The order of the low levels of Li₂H₂⁶⁺ (square, R = 2 bohr)

Two electrons move in the continuum around fixed nuclei: Li(1), H(1), Li(2) and H(2) go round a square of side R, where R = 2. In atomic units Ĥ = h₁ + h₂ + 1/r₁₂, with h = −∇²/2 − 3/r_Li(1) − 1/r_H(1) − 3/r_Li(2) − 1/r_H(2). Energies omit the nuclear repulsion, 4·3/2 + 1/2.828 + 9/2.828 ≈ 9.536. The point group is D2h, with Li(1) at (1.41, 0, 0), H(1) at (0, 1.41, 0), Li(2) at (−1.41, 0, 0) and H(2) at (0, −1.41, 0). Levels are numbered 1¹Ag, 2¹Ag, … in each sector. How much of their order can be proved?

Bounds are rounded outwards (lower ones down, upper ones up). Gaps come from the printed numbers.

The states of h below −1.62 are counted by the eigenvalues above 1 of its Birman–Schwinger kernel. Expanding that in 2024 Sturmians, with a bound on the rest, shows that eigenvalue number 25 is at most 0.993, so there are only 24: 6×ag + 4×b₃u + 4×b₂u + 4×b₁u + 2×b₁g + 2×b₂g + b₃g + au. Gaussian orbitals |i⟩ approximate those, and 2×b₃u + 2×ag + b₂u + b₁u + b₁g + b₂g more allow for correlation. Bounds on their residuals prove h ≥ Σ eᵢ|i⟩⟨i| − 1.62(1 − P), where P projects on all 32. These are the main ones used below, with their radius about the centre of charge, their mean inverse distance from each kind of centre (which shows where they sit) and their e:

orbital | √⟨r²⟩ | ⟨1/r_Li(1)⟩ | ⟨1/r_H(1)⟩ | e
1ag | 1.48 | 1.65 | 0.51 | −6.598
1b₃u | 1.50 | 1.69 | 0.51 | −6.564
2ag | 1.31 | 0.72 | 0.77 | −4.048
1b₂u | 1.61 | 0.56 | 0.84 | −3.715
1b₁u | 1.7 | 0.59 | 0.52 | −3.275

Without repulsion a configuration has its bare energy, the sum of its e. A state with an electron outside P is only known to lie above −6.598 − 1.62 = −8.218, a ceiling on every bound from these orbitals. Bazley's projection restores part of the repulsion: by Cauchy–Schwarz, 1/r₁₂ is at least the operator that is (Q r₁₂ Q)⁻¹ on a set Q of configurations and 0 elsewhere, so that replacement lowers every level. Here Q holds all 1024 products, and the true Ĥ in the same space gives upper bounds (36 s). Each gap is relative to the level's distance below the one-electron ion at −6.594.

level | leading configuration (uncertified) | its bare energy | lower | upper | gap
1¹Ag | (1ag)² 53% | −6.598 − 6.598 = −13.196 | −12.800 | −12.790 | 0.16%
1³B₃u | 1ag 1b₃u over 99% | −6.598 − 6.564 = −13.162 | −12.799 | −12.789 | 0.16%
1¹B₃u | 1ag 1b₃u 95% | −6.598 − 6.564 = −13.162 | −11.632 | −11.447 | 3.8%
2¹Ag | (1b₃u)² 50% | −6.564 − 6.564 = −13.128 | −11.630 | −11.445 | 3.8%
1³Ag | 1ag 2ag 98% | −6.598 − 4.048 = −10.646 | −10.075 | −10.056 | 0.55%
2³B₃u | 1b₃u 2ag 98% | −6.564 − 4.048 = −10.612 | −10.040 | −10.022 | 0.53%
3¹Ag | 1ag 2ag 93% | −6.598 − 4.048 = −10.646 | −9.998 | −9.944 | 1.6%
2¹B₃u | 1b₃u 2ag 93% | −6.564 − 4.048 = −10.612 | −9.974 | −9.923 | 1.5%
1³B₂u | 1ag 1b₂u 96% | −6.598 − 3.715 = −10.313 | −9.811 | −9.791 | 0.63%
1¹B₂u | 1ag 1b₂u 95% | −6.598 − 3.715 = −10.313 | −9.793 | −9.767 | 0.82%
1³B₁g | 1b₃u 1b₂u 96% | −6.564 − 3.715 = −10.279 | −9.775 | −9.755 | 0.63%
1¹B₁g | 1b₃u 1b₂u 95% | −6.564 − 3.715 = −10.279 | −9.770 | −9.748 | 0.70%
1³B₁u | 1ag 1b₁u 89% | −6.598 − 3.275 = −9.873 | −9.391 | −9.378 | 0.47%
1¹B₁u | 1ag 1b₁u 86% | −6.598 − 3.275 = −9.873 | −9.372 | −9.358 | 0.51%
1³B₂g | 1b₃u 1b₁u 88% | −6.564 − 3.275 = −9.839 | −9.357 | −9.346 | 0.40%
1¹B₂g | 1b₃u 1b₁u 84% | −6.564 − 3.275 = −9.839 | −9.357 | −9.344 | 0.47%

The same calculation puts every other level at −9.052 or above, so exactly 9·1 + 7·3 = 30 states lie lower, counting each level's spin and spatial degeneracy. The proved order is {1¹Ag, 1³B₃u} < {1¹B₃u, 2¹Ag} < 1³Ag < 2³B₃u < {3¹Ag, 2¹B₃u} < {1³B₂u, 1¹B₂u, 1³B₁g, 1¹B₁g} < 1³B₁u < 1¹B₁u < {1³B₂g, 1¹B₂g}, with chains of overlapping enclosures in braces. Within braces, 1³B₂u lies below 1³B₁g and 1¹B₁g. Repulsion puts 2³B₃u below 3¹Ag, although 1b₃u 2ag starts 0.034 above 1ag 2ag.

Separate Temple–Lehmann bounds with correlated Gaussians narrow 1¹Ag to [−12.790889, −12.7908773], 1³B₃u to [−12.78983642, −12.78982957], 1¹B₃u to [−11.4630038, −11.4629311] and 2¹Ag to [−11.461314, −11.461268]. That sharpens the order to 1¹Ag < 1³B₃u < 1¹B₃u < 2¹Ag < 1³Ag < 2³B₃u < {3¹Ag, 2¹B₃u} < {1³B₂u, 1¹B₂u, 1³B₁g, 1¹B₁g} < 1³B₁u < 1¹B₁u < {1³B₂g, 1¹B₂g}. Within braces, 1³B₂u lies below 1³B₁g and 1¹B₁g.

Where one configuration makes up at least half of both a triplet and a singlet of the same symmetry, the best of these enclosures test Hund's rule. The means are those of the pure configuration in each spin:

configuration | levels | ⟨r₁₂⟩ | ⟨1/r₁₂⟩ | singlet − triplet | lower level
1ag 1b₃u | 1³B₃u, 1¹B₃u | 2.82, 0.738 | 0.366, 1.86 | [1.32682577, 1.32690532] | triplet
1ag 2ag | 1³Ag, 3¹Ag | 1.88, 1.82 | 0.607, 0.730 | [0.058, 0.131] | triplet
1b₃u 2ag | 2³B₃u, 2¹B₃u | 1.91, 1.82 | 0.607, 0.717 | [0.048, 0.117] | triplet
1ag 1b₂u | 1³B₂u, 1¹B₂u | 2.10, 2.04 | 0.544, 0.587 | [−0.002, 0.044] | undecided
1b₃u 1b₂u | 1³B₁g, 1¹B₁g | 2.09, 2.08 | 0.547, 0.575 | [−0.015, 0.027] | undecided
1ag 1b₁u | 1³B₁u, 1¹B₁u | 2.15, 2.07 | 0.558, 0.619 | [0.006, 0.033] | triplet
1b₃u 1b₁u | 1³B₂g, 1¹B₂g | 2.13, 2.11 | 0.562, 0.609 | [−0.011, 0.013] | undecided